How much frustration a ferromagnet on the Shastry–Sutherland lattice with centred squares survives, J = (−1, J₂, −1)

Spins 1/2 sit on the infinite Shastry–Sutherland lattice with centred squares. Its 2D cell has six sites (A1 to A4, B1, B2), and A2(0,−1) is A2 shifted by (0,−1) cells. Each cell's 18 bonds form three symmetry classes:
class 1, J₁ = −1: A1–A2, A1–A2(0,−1), A1–A3, A1–A3(−1,0), A2–A4, A2–A4(−1,0), A3–A4, A3–A4(0,−1) (making a connected net)
class 2, J₂ > 0: A1–A4(−1,0), A2–A3(0,1) (making dimers)
class 3, J₃ = −1: A1–B1, A1–B2, A2–B1(0,1), A2–B2, A3–B1(1,0), A3–B2, A4–B1(1,1), A4–B2 (spokes, making a connected net)
H = Σ J Sᵢ·Sⱼ counts each bond once, with ħ = 1. Bound J₂*, the largest J₂ at which the fully polarized state is a ground state.

Bounds are rounded outwards (lower ones down, upper ones up), and a tiny safety margin can shift even round values. Gaps and percentages come from the printed bounds.

Let p₁, p₂, p₃ average the singlet projector Π = 1/4 − S·S by class. A cell's energy exceeds the polarized state's by 8p₁ − 2J₂p₂ + 8p₃. Three spins obey aΠ₁₂ + bΠ₂₃ ≥ Π₁₃/(1/a + 1/b) for a, b > 0, like conductances in series. The path A1–A3(−1,0)–A4(−1,0) spans a class-2 bond. Sharing each ferromagnetic coupling among that path's symmetry copies gives 2 to each of its two class-1 bonds. So J₂* ≥ 1/(2 × 1/2) = 1.

To test magnons of long wavelength, tilt the spins by small angles proportional to u = 0, −1, 1, 0, −1, 0 on A1, A2, A3, A4, B1, B2, growing by 2 and 0 per cell along the axes. A bond's Π is then proportional to (Δu)², and by class Σ(Δu)² is 8 × 1² = 8, 2 × 2² = 8 and 4 × 1² = 4. So J₂* ≤ (8 + 4)/8 = 3/2 = 1.5.

This optimized state lies below the polarized one for J₂ over its entry, by interval arithmetic.
state | J₂* ≤
24 unentangled spins, repeated by (1,0) (0,4), with p₂ = 0.12 | 1.706
A search for compact bound states of two, three or four magnons found none that beats one magnon.

Spread the coefficients of 8p₁ − 2J₂p₂ + 8p₃ over a cluster to make an operator W, perhaps with added terms whose weights cancel over equivalent places. If W ≥ 0, then summing its symmetry copies shows that no state lies below the polarized one, so J₂* ≥ J₂. Here are six of 49 clusters tried with tuned weights, each the best trade-off of bound and simplicity in its size range, except V, picked as a weaker contrast:
I, A1 with four of its seven neighbours: A1, A3, A2(0,−1), B1, B2
II, A1 with its seven neighbours: A1, A4(−1,0), A2, A3(−1,0), B1, B2, A3, A2(0,−1)
III, B1 with its four neighbours and six further sites: B1, A3(−1,0), A4(−1,−1), A1, A2(0,−1), A2(−1,−1), B2(−1,−1), A1(0,−1), A3(−1,−1), B2(0,−1), A3
IV, B1 with its four neighbours and eight further sites: B1, A3(−1,0), A4(−1,−1), A1, A2(0,−1), A2(−1,−1), B2(−1,−1), A1(0,−1), A3(−1,−1), B2(0,−1), A3, A4(0,−1), A4(−1,0)
V, B1 with its four neighbours and eight further sites: B1, A1, A2(0,−1), A3(−1,0), A4(−1,−1), A3, A1(0,−1), A4(−1,0), A2(−1,−1), B2, B2(−1,0), B2(0,−1), B2(−1,−1)
VI, B1 with its four neighbours and nine further sites: B1, A3(−1,0), A4(−1,−1), A1, A2(0,−1), A2(−1,−1), B2(−1,−1), A1(0,−1), A3(−1,−1), B2(0,−1), A3, A4(0,−1), A4(−1,0), B2(−1,0)
The table has the best J₂ at which a search by Newton's method certified each, to 0.001, with the number of free weights in brackets.
cluster | sites | equal weights | tuned weights | added pair terms | added four-site terms | gap relative to 1.500 | seconds
I | 5 | 1.249 | 1.249 (1) | none free | none free | 17% | 0.1
II | 8 | 1.083 | 1.344 (5) | 1.411 (6) | 1.422 (9) | 5.2% | 0.6
III | 11 | 0.842 | 1.361 (18) | 1.446 (38) | not run | 3.6% | 7
IV | 13 | 0.842 | 1.408 (23) | 1.464 (59) | not run | 2.4% | 60
V | 13 | 1.244 | 1.249 (3) | 1.465 (6) | not run | 2.3% | 5
VI | 14 | 0.968 | 1.409 (25) | 1.468 (70) | not run | 2.1% | 55

At J₂ = 1.34, number the sites of II from 1 to 8 and share out these weights evenly:
Π, class 1, total 8: 1.85 over 1–3, 1–4; 3.04 over 1–7, 1–8; 3.11 over 2–3, 2–4
Π, class 2, total −2.68: −1.51 over 1–2; −1.17 over 7–8
Π, class 3, total 8: 3.1 over 1–5, 1–6; 2.33 over 3–6, 4–5; 2.57 over 5–8, 6–7
Interval Cholesky factorization proves W ≥ 0.0043 outside the polarized multiplet, where it vanishes, so J₂* ≥ 1.34. The table's 1.344 comes from a separate certificate at that J₂, with the weights tuned to seven decimals.

The best lower bound is the table's entry for VI with added pair terms, whose certificate isn't printed. So 1.468 ≤ J₂* ≤ 1.500. Cluster VI closes 94% of the distance from 1 to 1.500. No state tried beats the single magnon's 1.500, but the bounds leave room for one.